Ground state of 24 particles with the Yukawa repulsion exp(−2r)/r on a sphere under gravity

24 identical classical particles lie on the sphere ρ² + z² = 1, each with the energy U = 5(1 + z) (ρ is the distance from the z axis). Each of the 276 pairs adds v = exp(−2r)/r, with r the straight-line distance. Enclose the lowest energy E₀ over all configurations.

Bounds are rounded outwards (lower ones down, upper ones up). Gaps come from the printed bounds, and shares of the gap are rounded so that they add up.

The tangent in r² at r = 1.44 gives v ≥ 0.1146 − 0.036471r² (rounded outwards). All points lie in a ball of squared radius 1, so Σ_pairs r² ≤ 576, while U ≥ 0, and E₀ ≥ 10.6.

The best of 600 numerical descents (point group Cs), with its particles grouped by place on the meridian, and with distances and energies from the unrounded positions:
particles | ρ | z | azimuths φ (°) | nearest r | ΣU | Σv within
9 | 0.98 to 0.99 | −0.19 to −0.13 | 0 40 79 121 159 201 238 280 318 | 0.56 to 0.59 | 37.94 | 4.30
9 | 0.74 to 0.81 | −0.67 to −0.58 | 18 61 100 141 180 220 259 298 339 | 0.48 to 0.53 | 17.09 | 7.54
5 | 0.45 | −0.894 | 40 108 181 258 331 | 0.45 to 0.47 | 2.65 | 4.39
1 | 0.008 | −1 | 220 | 0.452 | 0.0002 | 0
Pairs between rows add 12.80 (1 with 2), 3.43 (1 with 3), 0.52 (1 with 4), 13.49 (2 with 3), 1.83 (2 with 4), 4.31 (3 with 4). The total, verified and rounded up, gives E₀ ≤ 110.30.

Let K(x, x′) = Σ_m K_m(s, s′) cos m(φ − φ′), s being the place on the meridian. If each K_m is a positive semidefinite form in a few functions of s, then Σ_ij K, with i = j included, is a sum of squares. Subtracting it and sharing the one-body terms among the pairs gives E₀ ≥ 276 min [v − 2K(x, x′) + W(x) + W(x′)] with W = [U − K(x, x)]/23. With functions adapted to the trial configuration above, a semidefinite program picks K at sampled positions, and the minimum is then bounded rigorously on small cells that cover all positions. Its dual, the relaxed optimum, is a pair distribution that no configuration need have. The table gives its (uncertified) particle count and mean z in zones cut midway between the rows above. Gaps are relative to 24a|v′(a)| = 35.9, with a = 0.495 the median nearest distance.
functions for m = 0, 1, … | relaxed optimum | lower bound | gap | seconds
5 3 1 1 | 4.58 at ≈0, 19.31 at −0.77, 0.09 at −0.84, 0.02 at −0.99 | 86.5 | 66% | 4.7
6 4 3 2 1 1 | 4.58 at −0.06, 11.98 at −0.56, 7.06 at −0.9, 0.38 at −0.99 | 101.86 | 24% | 5.4
9 6 5 5 3 2 1 1 | 8.56 at −0.19, 9.8 at −0.63, 4.88 at −0.9, 0.76 at −0.99 | 107.73 | 7.2% | 6.3
12 10 8 8 7 5 4 3 2 1 1 | 8.96 at −0.16, 8.72 at −0.62, 5.37 at −0.89, 0.95 at −1 | 109.91 | 1.1% | 16
13 12 11 10 9 8 7 6 5 4 3 1 1 | 8.82 at −0.15, 8.75 at −0.61, 5.46 at −0.89, 0.97 at −1 | 110.04 | 0.72% | 24

A harmonic costs nothing on a thin ring where its own sum vanishes. On the trial's first row of 9, the unrounded angles give Σ_ij cos m(φ − φ′) = 0.003, 0.001, 0.005, 0.2, 0.34, 0.01, 0.01, 0.19, 78.4, 0.21, 0.04, 0.13 for m = 1 to 12. Of the best kernel's gap of 0.26 (with shares from unrounded values), 18% is the trial's Σ_ij K, led by m = 5 (6%), m = 4 (5%) and m = 0 (5%). Passing from sampled positions to whole cells loses 54%, and the rest is pairs above the minimum.

The number n of particles with z > cos(5π/8) ≈ −0.383 is 9 in the trial and 8.70 in the best kernel's relaxed optimum. Adding up the table's zones by their means would give 8.82, but the cut runs through a zone. Once n is fixed, pairs with two, one or no particles there can have separate minima. For n = 9 a new kernel gives 36 × 0.3993 + 135 × 0.39907 + 105 × 0.39836 ≥ 110.07. One more kernel is made for n = 0 to 8 together and one for n = 10 to 24 together (51 s in all), and each n takes the best bound from any kernel, the earlier ones included:
n | E, at least
0 | 110.31
1 | 110.28
2 | 110.25
3 | 110.22
4 | 110.19
5 | 110.16
6 | 110.13
7 | 110.11
8 | 110.08
9 | 110.07
10 | 110.10
11 | 110.15
12 | 110.19
13 | 110.23
14 | 110.27
15 to 24 | 110.31
Bounds above 110.30 rule out all but n = 1 to 14 for a ground state. In all, 110.07 ≤ E₀ ≤ 110.30, a gap of 0.64% against the tangent's 278%.